The spin of five strongly repelling electrons on a nine-dot piece of the triangular lattice

The dots, with one orbital each, lie on a triangular grid:

 1   2   3
   4       5   6
     7   8   9

The 12 nearest-neighbour bonds are 1–2–3, 5–6, 7–8–9, 1–4, 2–4, 3–5, 4–7, 5–8, 5–9 and 6–9. The Hamiltonian is H = −t Σ hᵢⱼ + U Σ nᵢ↑nᵢ↓, where hᵢⱼ = Σσ (c†ᵢσ cⱼσ + h.c.) hops along a bond. Here t = 1, so energies are in units of t.

This finite Hubbard model holds five electrons, and E(S) is its lowest energy with total spin S. Which spin does the ground state have at large U, and from which U on can that be proved?

Each U that suffices for the proof is rounded up, as are bounds marked ≤. Ratios come from the printed numbers.

The one-electron levels are −2.83749, −2.20470, −1.05136, −0.33233, 0.41672, 1, 1.31973, 1.57008 and 2.11935. The fully polarized state fills the lowest five, for an energy of −6.0092 at any U. Let T be the hopping, P project on states with no doubly occupied dot, and Q = 1 − P. At U = ∞ only PTP is left.

S | multiplets in P | in Q | lowest of T | lowest of PTP
1/2 | 630 | 1260 | −11.1357 | −7.0608
3/2 | 504 | 504 | −9.2634 | −6.7355
5/2 | 126 | 0 | −6.0092 | −6.0092

The doublet wins at U = ∞, and since that state feels no repulsion, its energy E* ≈ −7.0608 is an upper bound at every U. For another spin, let γ be the height of PTP above E*, and κ the depth of T below E*, so that Q(H − E*)Q ≥ U − κ. With B = QTP, the Schur complement shows that this spin lies above E* once U > κ + ‖B(PTP − E*)⁻¹B†‖, and more crudely once U > κ + ‖B‖²/γ. For S = 3/2 the crude value is about 2.2026 + 13.28/0.3253. Keeping all of QHQ gives the exact U at which the spin passes E*. Each value is rounded up and verified (1.4 s in all), and covers every larger U. S = 5/2 has no states in Q, and stays above E*.

S | κ | γ | ‖B‖² | U that suffices: crude | with the resolvent | with all of QHQ
3/2 | 2.2026 | 0.3253 | 13.28 | 43.1 | 33.2 | 27.9

So the ground state is a doublet for every U ≥ 27.9. The crude test asks for 1.54 times that, and the resolvent for 1.19 times. The doublet's own energy is lower at finite U, and an upper bound found at one U holds for all smaller U. Using it in place of E* extends the proof a step at a time.

from U | E(1/2) ≤ | first other spin to reach it | proved down to U
27.9 | −7.5982 | 3/2 | 8.78
8.78 | −8.4831 | 3/2 | 2.37
2.37 | −9.9020 | none | 0

Together these prove S = 1/2 for all U ≥ 0. Uncertified values of E(S) − E*, for the spins that depend on U, are:

U | S = 1/2 | S = 3/2
1 | −3.475 | −1.822
2 | −2.994 | −1.517
5 | −2.045 | −0.920
10 | −1.291 | −0.457
20 | −0.727 | −0.114
50 | −0.310 | 0.138
100 | −0.158 | 0.230

Other electron numbers N < 9 go the same way, where no spin has over 2600 multiplets.

N | E* | other S | κ | γ | ‖B‖² | U with the resolvent | with all of QHQ
2 | −5.1473 (S = 0) | 1 | −0.1051 | 0.1051 | 0.00 | 0 | 0
3 | −6.3777 (S = 1/2) | 3/2 | −0.2842 | 0.2842 | 0.00 | 0 | 0
4 | −6.9979 (S = 0) | 1 | 1.9331 | 0.0409 | 13.04 | 201 | 196
4 | the same | 2 | −0.5720 | 0.5720 | 0.00 | 0 | 0